Single positivity conditions for spinless fermions on a strip of three triangles

The c are fermion operators, and n = c†c. There are N particles. Enclose the lowest eigenvalue E₀ of
  (a) H = 8n₁n₂ + 8n₁n₃ + 8n₂n₃ + 8n₂n₄ + 8n₃n₄ + 8n₃n₅ + 8n₄n₅ + (c†₁c₂ + c†₁c₃ + c†₂c₃ + c†₂c₄ + c†₃c₄ + c†₃c₅ + c†₄c₅ + h.c.); N = 3
  (b) H = 6n₁n₂ + 4n₁n₃ + 6n₂n₃ + 4n₂n₄ + 6n₃n₄ + 4n₃n₅ + 6n₄n₅ − (c†₁c₂ + c†₁c₃ + c†₂c₃ − c†₂c₄ + c†₃c₄ + c†₃c₅ + c†₄c₅ + h.c.); N = 2

Bounds are rounded outwards (lower ones down, upper ones up). Percentages come from the rounded numbers as printed.

(a) H is unchanged by complex conjugation and the site permutation (1 5)(2 4). Average the ground state over the group that these generate, and write ≃ between operators that then have equal means. Then H ≃ 4c†₁c₂ + 4c†₁c₃ + 4c†₂c₃ + 2c†₂c₄ + 16n₁n₂ + 16n₁n₃ + 16n₂n₃ + 8n₂n₄. The aim is to write this as a constant plus positive multiples of operators P with ⟨P⟩ ≥ 0. Below, |A|² is A†A. The standard conditions D, Q and G are A†A for A made of cc, c†c† and c†c, while T1 and T2 are A†A + AA† for ccc and c†cc.

With inequalities on single sites and bonds, the operators are
  P₁ = Σn − 3 ≃ −3 + 2n₁ + 2n₂ + n₃ (mean 0)
  P₂ = (1 − n₁)(1 − n₂) = 1 − n₁ − n₂ + n₁n₂ (Q)
  P₃ = |n₁(1 − n₂) + c†₁c₂|² = n₁ + n₂ − 2n₁n₂ + (c†₁c₂ + h.c.) ≃ n₁ + n₂ + 2c†₁c₂ − 2n₁n₂
  P₄ = (1 − n₁)(1 − n₃) = 1 − n₁ − n₃ + n₁n₃ (Q)
  P₅ = |n₁(1 − n₃) + c†₁c₃|² = n₁ + n₃ − 2n₁n₃ + (c†₁c₃ + h.c.) ≃ n₁ + n₃ + 2c†₁c₃ − 2n₁n₃
  P₆ = n₂n₃ (D)
  P₇ = (1 − n₂)(1 − n₃) = 1 − n₂ − n₃ + n₂n₃ (Q)
  P₈ = |n₂(1 − n₃) + c†₂c₃|² = n₂ + n₃ − 2n₂n₃ + (c†₂c₃ + h.c.) ≃ n₂ + n₃ + 2c†₂c₃ − 2n₂n₃
  P₉ = (1 − n₂)(1 − n₄) = 1 − n₂ − n₄ + n₂n₄ ≃ 1 − 2n₂ + n₂n₄ (Q)
  P₁₀ = |n₂(1 − n₄) + c†₂c₄|² = n₂ + n₄ − 2n₂n₄ + (c†₂c₄ + h.c.) ≃ 2n₂ + 2c†₂c₄ − 2n₂n₄
Then H ≃ 18P₁ + 20P₂ + 2P₃ + 20P₄ + 2P₅ + 18P₆ + 2P₇ + 2P₈ + 10P₉ + P₁₀ + 2, so E₀ ≥ 2.

Allowing triangles too, the new operators are
  P₁₁ = |n₁(1 − n₂) + 3c†₁c₂|² = n₁ + 9n₂ − 10n₁n₂ + (3c†₁c₂ + h.c.) ≃ n₁ + 9n₂ + 6c†₁c₂ − 10n₁n₂
  P₁₂ = n₁n₃ (D)
  P₁₃ = |n₁(1 − n₃) + 3c†₁c₃|² = n₁ + 9n₃ − 10n₁n₃ + (3c†₁c₃ + h.c.) ≃ n₁ + 9n₃ + 6c†₁c₃ − 10n₁n₃
  P₁₄ = |n₁(1 − n₃) + 5c†₁c₃|² = n₁ + 25n₃ − 26n₁n₃ + (5c†₁c₃ + h.c.) ≃ n₁ + 25n₃ + 10c†₁c₃ − 26n₁n₃
  P₁₅ = n₁n₂n₃ + (1 − n₁)(1 − n₂)(1 − n₃) = 1 − n₁ − n₂ − n₃ + n₁n₂ + n₁n₃ + n₂n₃ (T1)
  P₁₆ = |c₂ + c₃ + c₄|² = n₂ + n₃ + n₄ + (c†₂c₃ + c†₂c₄ + c†₃c₄ + h.c.) ≃ 2n₂ + n₃ + 4c†₂c₃ + 2c†₂c₄
  P₁₇ = (1 − n₃)n₂n₄ + n₃(1 − n₂)(1 − n₄) = n₃ − n₂n₃ + n₂n₄ − n₃n₄ ≃ n₃ − 2n₂n₃ + n₂n₄ (T2)
Then 96H ≃ 1152P₁ + 238P₄ + 448P₉ + 64P₁₁ + 14P₁₂ + 19P₁₃ + 27P₁₄ + 2176P₁₅ + 96P₁₆ + 320P₁₇ + 594, so E₀ ≥ 99/16 = 6.1875.

For an upper bound, take the state (unnormalized; a ket lists its sites' occupations, and its own creation operators stand in the order of those sites):
  |11010⟩ − 7|11001⟩ + |10110⟩ + 7|10011⟩ − |01101⟩ − |01011⟩ on sites 1, 2, 3, 4 and 5, with ⟨c†₁c₂⟩ = ⟨c†₁c₃⟩ = ⟨c†₃c₅⟩ = ⟨c†₄c₅⟩ = −7/102, ⟨c†₂c₃⟩ = ⟨c†₃c₄⟩ = ⟨n₁n₃⟩ = ⟨n₂n₃⟩ = ⟨n₃n₄⟩ = ⟨n₃n₅⟩ = 1/102, ⟨c†₂c₄⟩ = −49/102, ⟨n₁n₂⟩ = ⟨n₄n₅⟩ = 25/51, ⟨n₂n₄⟩ = 1/51
This gives 8·(−7/102) + 4·(1/102) + 2·(−49/102) = −25/17 from the hopping and 16·(25/51) + 32·(1/102) + 8·(1/51) = 424/51 from the interaction. So ⟨H⟩ = 349/51 ≤ 6.8432.

Hence 6.1875 ≤ E₀ ≤ 6.8432, a gap of 45% of the energy that the trial state gains by hopping (1.471). Numerically (uncertified) E₀ ≈ 6.7462, so the lower bound has 85% of the slack.

(b) Average as before. Then H ≃ −4c†₁c₂ − 4c†₁c₃ − 4c†₂c₃ + 2c†₂c₄ + 12n₁n₂ + 8n₁n₃ + 12n₂n₃ + 4n₂n₄.

With inequalities on single sites and bonds, the operators are
  P₁ = 2 − Σn ≃ 2 − 2n₁ − 2n₂ − n₃ (mean 0)
  P₂ = n₁n₂ (D)
  P₃ = |n₁(1 − n₂) − c†₁c₂|² = n₁ + n₂ − 2n₁n₂ − (c†₁c₂ + h.c.) ≃ n₁ + n₂ − 2c†₁c₂ − 2n₁n₂
  P₄ = n₁n₃ (D)
  P₅ = |n₁(1 − n₃) − c†₁c₃|² = n₁ + n₃ − 2n₁n₃ − (c†₁c₃ + h.c.) ≃ n₁ + n₃ − 2c†₁c₃ − 2n₁n₃
  P₆ = n₂n₃ (D)
  P₇ = (1 − n₂)(1 − n₃) = 1 − n₂ − n₃ + n₂n₃ (Q)
  P₈ = |n₂(1 − n₃) − c†₂c₃|² = n₂ + n₃ − 2n₂n₃ − (c†₂c₃ + h.c.) ≃ n₂ + n₃ − 2c†₂c₃ − 2n₂n₃
  P₉ = n₂n₄ (D)
  P₁₀ = |n₂(1 − n₄) + c†₂c₄|² = n₂ + n₄ − 2n₂n₄ + (c†₂c₄ + h.c.) ≃ 2n₂ + 2c†₂c₄ − 2n₂n₄
Then H ≃ 2P₁ + 16P₂ + 2P₃ + 12P₄ + 2P₅ + 14P₆ + 2P₇ + 2P₈ + 6P₉ + P₁₀ − 6, so E₀ ≥ −6.

Allowing triangles too, the new operators are
  P₁₁ = Σn − 2 ≃ −2 + 2n₁ + 2n₂ + n₃ (mean 0)
  P₁₂ = |c₁ − c₂ − c₃|² = n₁ + n₂ + n₃ − (c†₁c₂ + c†₁c₃ − c†₂c₃ + h.c.) ≃ n₁ + n₂ + n₃ − 2c†₁c₂ − 2c†₁c₃ + 2c†₂c₃
  P₁₃ = n₁n₂n₃ + (1 − n₁)(1 − n₂)(1 − n₃) = 1 − n₁ − n₂ − n₃ + n₁n₂ + n₁n₃ + n₂n₃ (T1)
  P₁₄ = |c₂ − 2c₃ + c₄|² = n₂ + 4n₃ + n₄ − (2c†₂c₃ − c†₂c₄ + 2c†₃c₄ + h.c.) ≃ 2n₂ + 4n₃ − 8c†₂c₃ + 2c†₂c₄
  P₁₅ = n₂n₃n₄ + (1 − n₂)(1 − n₃)(1 − n₄) = 1 − n₂ − n₃ − n₄ + n₂n₃ + n₂n₄ + n₃n₄ ≃ 1 − 2n₂ − n₃ + 2n₂n₃ + n₂n₄ (T1)
Then H ≃ 4P₂ + 2P₆ + 3P₉ + 3P₁₁ + 2P₁₂ + 8P₁₃ + P₁₄ + P₁₅ − 3, so E₀ ≥ −3.

For an upper bound, take the state:
  |11000⟩ − 2|10100⟩ − 6|10010⟩ − 7|10001⟩ − 2|01100⟩ − 2|01010⟩ − 6|01001⟩ − 2|00110⟩ − 2|00101⟩ + |00011⟩ on sites 1, 2, 3, 4 and 5, with ⟨c†₁c₂⟩ = ⟨c†₄c₅⟩ = 58/143, ⟨c†₁c₃⟩ = ⟨c†₃c₅⟩ = 28/143, ⟨c†₂c₃⟩ = ⟨c†₃c₄⟩ = 14/143, ⟨c†₂c₄⟩ = −16/143, ⟨n₁n₂⟩ = ⟨n₄n₅⟩ = 1/143, ⟨n₁n₃⟩ = ⟨n₂n₃⟩ = ⟨n₂n₄⟩ = ⟨n₃n₄⟩ = ⟨n₃n₅⟩ = 4/143
This gives −4·(58/143) − 4·(28/143) − 4·(14/143) + 2·(−16/143) = −432/143 from the hopping and 12·(1/143) + 24·(4/143) = 108/143 from the interaction. So ⟨H⟩ = −324/143 ≤ −2.2657.

Hence −3 ≤ E₀ ≤ −2.2657, a gap of 24% of the energy that the trial state gains by hopping (3.021). Numerically E₀ ≈ −2.3140, so the lower bound has 93% of the slack.